Four electrons on a sphere

Four electrons move on a continuous sphere of radius R = 0.5 bohr. In units of R and ħ²/mR², and with angular momenta l, H = Σ½lᵢ² + ΣV over six pairs, with V = 0.5/r along the chord r. E is the lowest level of symmetry ³P°.

Bounds are rounded outwards (lower ones down, upper ones up). Gaps come from the printed numbers.

Shells l = 0, 1, 2, 3, … have energies 0, 1, 3, 6, … This symmetry first occurs in the configuration sp³, and has 1, 1, 2, 4, 1, 1, 4, … multiplets at kinetic energies 3, 4, 6, 7, 8, 9, 10, … So r ≤ 2 gives E ≥ 3 + 6 × 0.25 = 4.5.

In Legendre polynomials 1/r = ΣPₖ and r = 4/3 − (4/5)P₁ − (4/21)P₂ − … By exchange symmetry and angular momentum J, that state and the first of some other symmetries have these numbers of pairs.
pair | J | ⟨1/r⟩ = ⟨P₀⟩ + ⟨P₁⟩ + … | ⟨r⟩ | ³P° | ¹P° | ⁵S° | ³S°
sp, antisymmetric | 1 | 1 − 1/3 = 2/3 | 8/5 | 5/2 | 3/2 | 3 | 1
sp, symmetric | 1 | 1 + 1/3 = 4/3 | 16/15 | 1/2 | 3/2 | 0 | 2
p², antisymmetric | 1 | 1 + 0 − 1/5 = 4/5 | 48/35 | 3/2 | 3/2 | 3 | 3
p², symmetric | 0 | 1 + 0 + 2/5 = 7/5 | 44/35 | 2/3 | 2/3 | 0 | 0
p², symmetric | 2 | 1 + 0 + 1/25 = 26/25 | 232/175 | 5/6 | 5/6 | 0 | 0
For ³P°, first order is 3 + 0.5 × (1.6667 + 0.6667 + 1.2000 + 0.9333 + 0.8667), so E ≤ 5.667. Bazley's V ≥ Π(ΠV⁻¹Π)⁻¹Π, with Π projecting on this configuration, puts 1/⟨r⟩ for ⟨1/r⟩, giving 3 + 0.5 × (1.5625 + 0.4688 + 1.0938 + 0.5303 + 0.6286) ≈ 5.142, but the untouched levels start at 4, so only that much is proved.

Projecting V + c on all products under a kinetic cut leaves the others above cut − 6c. For example 1/(V + 3.2) ≈ 0.274 − 0.0288P₁ − 0.0229P₂ − 0.0189P₃ − … Against Rayleigh–Ritz there, relative to the Coulomb shift 2.57:
cut | multiplets | c | lower | upper | gap | time
7 | 4 | 0.2 | 5.335 | 5.632 | 12% | 40 ms
11 | 14 | 0.9 | 5.458 | 5.594 | 5.3% | 90 ms
15 | 33 | 1.5 | 5.498 | 5.579 | 3.2% | 0.24 s
19 | 69 | 2.2 | 5.510 | 5.577 | 2.6% | 0.56 s
25 | 139 | 3.2 | 5.523 | 5.574 | 2.0% | 2.4 s
At the last cut c = 0 would give 5.482. Altogether 5.523 ≤ E ≤ 5.574. In the trial state's main configurations, the projected (and trial) state has weight 0.973 (0.966) in sp³, 0.018 (0.022) in s²pd, 0.006 (0.008) in spd² and 0.002 (0.002) in p³d, and its pairs average P₁ ≈ −0.144 (−0.146), P₂ ≈ −0.009 (−0.011) and P₃ ≈ −0.008 (−0.011).

The same method encloses those other symmetries' lowest levels.
symmetry | first in | first order | lowest level | against E
¹P° | sp³ | 3 + 0.5 × (1.0000 + 2.0000 + 1.2000 + 0.9333 + 0.8667) ≈ 6.000 | [5.784, 5.867] | 0.210 to 0.344 above
⁵S° | sp³ | 3 + 0.5 × (2.0000 + 2.4000) ≈ 5.200 | [5.1839, 5.1858] | 0.3372 to 0.3901 below
³S° | sp³ | 3 + 0.5 × (0.6667 + 2.6667 + 2.4000) ≈ 5.867 | [5.701, 5.762] | 0.127 to 0.239 above